How a Zeeman field on O1 polarizes the rest of squaric acid

Squaric acid, C₄H₂O₄, has the SMILES O=c1c(O)c(O)c1=O, whose order numbers its heavy atoms. It is held planar, with these (y, z) in Å: O1 (1.89, 1.64), C2 (0.85, 1.03), C3 (0.50, −0.42), O4 (1.23, −1.54), C5 (−0.85, −0.19), O6 (−1.96, −0.93), C7 (−0.69, 1.30), O8 (−1.42, 2.26), H on O4 (2.17, −1.29), H on O6 (−1.72, −1.88). Ĥ is the Coulomb Hamiltonian of 10 π electrons (48 more are frozen) in 8 orbitals: π₁² π₂² π₃² π₄² π₅² of Hartree–Fock (RHF) in cc-pVDZ, and the 3 virtual π combinations closest to the STO-3G space. Its rounded integrals define a finite-basis problem, not the continuum one. Energies are in Eh, with totals counted from E(RHF) = −452.058 Eh. The Fock levels are π₁ −0.673 (26% on O4), π₂ −0.615 (45% on O6), π₃ −0.579 (24% on O1), π₄ −0.529 (37% on O8), π₅ −0.374 (26% on C3), π₆ 0.160 (30% on C5), π₇ 0.172 (29% on C7) and π₈ 0.399. Percentages are uncertified weights of orbitals on atoms and, below, of vectors in excitations i → a of the RHF determinant (only the largest are listed).

ψ is the lowest of 1176 ¹A′ states (in Cs), with energy E₀. Let O_b be the π spin S_z on atom b, in Löwdin-orthogonalized projections of the valence STO-3G functions. Adding −εO_a to Ĥ, where a is O1, changes ⟨O_b⟩ by εR_b to first order. Bound R_b, first when b is O4. Bounds are rounded outwards. Widths are taken from the printed bounds; other table entries, intermediate steps and diagnostics use unrounded values.

As an exception, the self-response's ratio to the uncoupled one comes from the printed numbers. Its range is rounded outwards.

R_b = 2⟨f|K⁻¹|g⟩, where K = Ĥ − E₀, and f and g are O_aψ and O_bψ, both triplets. An untimed diagonalization, then verified, supplies ψ and the gap in K ⪰ Δ for each symmetry in which f has a part:
symmetry | states | lowest state | Δ | f consists of | ‖f‖ | ‖g‖ | ⟨f, g⟩
³A′ | 1512 | 80% π₅ → π₆ | 0.193 | 19% π₄ → π₇ and 14% π₄ → π₆ | 0.3812 | 0.1684 | 0.0004

For any x and y, with residuals r = f − Kx and s = g − Ky, J = ⟨f, y⟩ + ⟨x, s⟩ is off by ⟨r|K⁻¹|s⟩. As ‖2K⁻¹ − 1/Δ‖ ≤ 1/Δ, R_b lies in 2J + (⟨r, s⟩ ± ‖r‖‖s‖)/Δ (Barnsley–Robinson). With x = y = 0 this is (0.0004291 ± 0.3812×0.1684)/0.193 ≈ [−0.34, 0.34]. Taking x = f/ω, with f's mean excitation energy ω = 0.270, and y likewise, gives 0.0056 + (0.0005415 ± 0.1084×0.04101)/0.193 ≈ [−0.015, 0.032]. Later rows make J stationary in larger spaces: the span of O_cψ over all atoms c, or excitations of the determinant. Widths are relative to the uncertified R_b = 0.0130.
x and y | dimension | ms | 2J | centre shift | ± | R_b | relative width | R_a
x = y = 0 | 0 | 11 | 0 | 0.002 | 0.333 | [−0.34, 0.34] | 5230% | [0.00, 1.51]
x ∝ f, y ∝ g | 1 | 15 | 0.0056 | 0.0028 | 0.023 | [−0.015, 0.032] | 362% | [1.07, 1.20]
span of all O_cψ | 7 | 15 | 0.0131 | 0.0001 | 0.0114 | [0.001, 0.025] | 185% | [1.108, 1.171]
singles | 15 | 24 | 0.008 | 0.01 | 0.198 | [−0.18, 0.22] | 3080% | [0.88, 2.09]
up to doubles | 150 | 24 | 0.008 | 0.011 | 0.182 | [−0.17, 0.21] | 2920% | [0.91, 2.06]
up to triples | 600 | 31 | 0.0129 | 0.0007 | 0.0119 | [0.001, 0.026] | 192% | [1.117, 1.194]
up to quadruples | 1170 | 66 | 0.0129 | 0.0009 | 0.007 | [0.006, 0.021] | 115% | [1.120, 1.170]
up to quintuples | 1467 | 96 | 0.0130267 | −0.0000039 | 0.0000194 | [0.013003, 0.013043] | 0.31% | [1.125310, 1.125342]

The 7 vectors made from the correlated ψ give an interval 16 times narrower than the 150 excitations of the determinant.

For all atoms, beside the uncertified sum over uncoupled RHF orbitals:
b | bonds from O1 | ⟨f, g⟩ | uncoupled | x ∝ f, y ∝ g | span of all O_cψ | up to quintuples | first of all the trial spaces to fix the sign
O1 | 0 | 0.1453 | 0.289 | [1.07, 1.20] | [1.108, 1.171] | [1.125310, 1.125342] | x ∝ f, y ∝ g
C2 | 1 | −0.1271 | −0.225 | [−1.02, −0.84] | [−0.967, −0.893] | [−0.915459, −0.915430] | x ∝ f, y ∝ g
C3 | 2 | 0.0022 | −0.007 | [−0.04, 0.20] | [0.050, 0.136] | [0.09286, 0.09298] | span of all O_cψ
C7 | 2 | 0.0007 | 0.001 | [−0.07, 0.12] | [−0.019, 0.055] | [0.017691, 0.017719] | up to quintuples
O4 | 3 | 0.0004 | −0.0005 | [−0.015, 0.032] | [0.001, 0.025] | [0.013003, 0.013043] | span of all O_cψ
C5 | 3 | −0.0184 | −0.049 | [−0.38, −0.14] | [−0.326, −0.240] | [−0.28145, −0.28133] | x ∝ f, y ∝ g
O8 | 3 | −0.0003 | 0.001 | [−0.07, 0.06] | [−0.038, 0.025] | [−0.007839, −0.007806] | up to quintuples
O6 | 4 | −0.0029 | −0.010 | [−0.063, −0.014] | [−0.057, −0.032] | [−0.044333, −0.044294] | x ∝ f, y ∝ g

Alternation of the sign with the number of bonds provably fails at O4 and O6. The uncoupled estimate has the wrong sign at C3. By the best bounds on R_a, the self-response is 3.89 to 3.90 times the uncoupled one.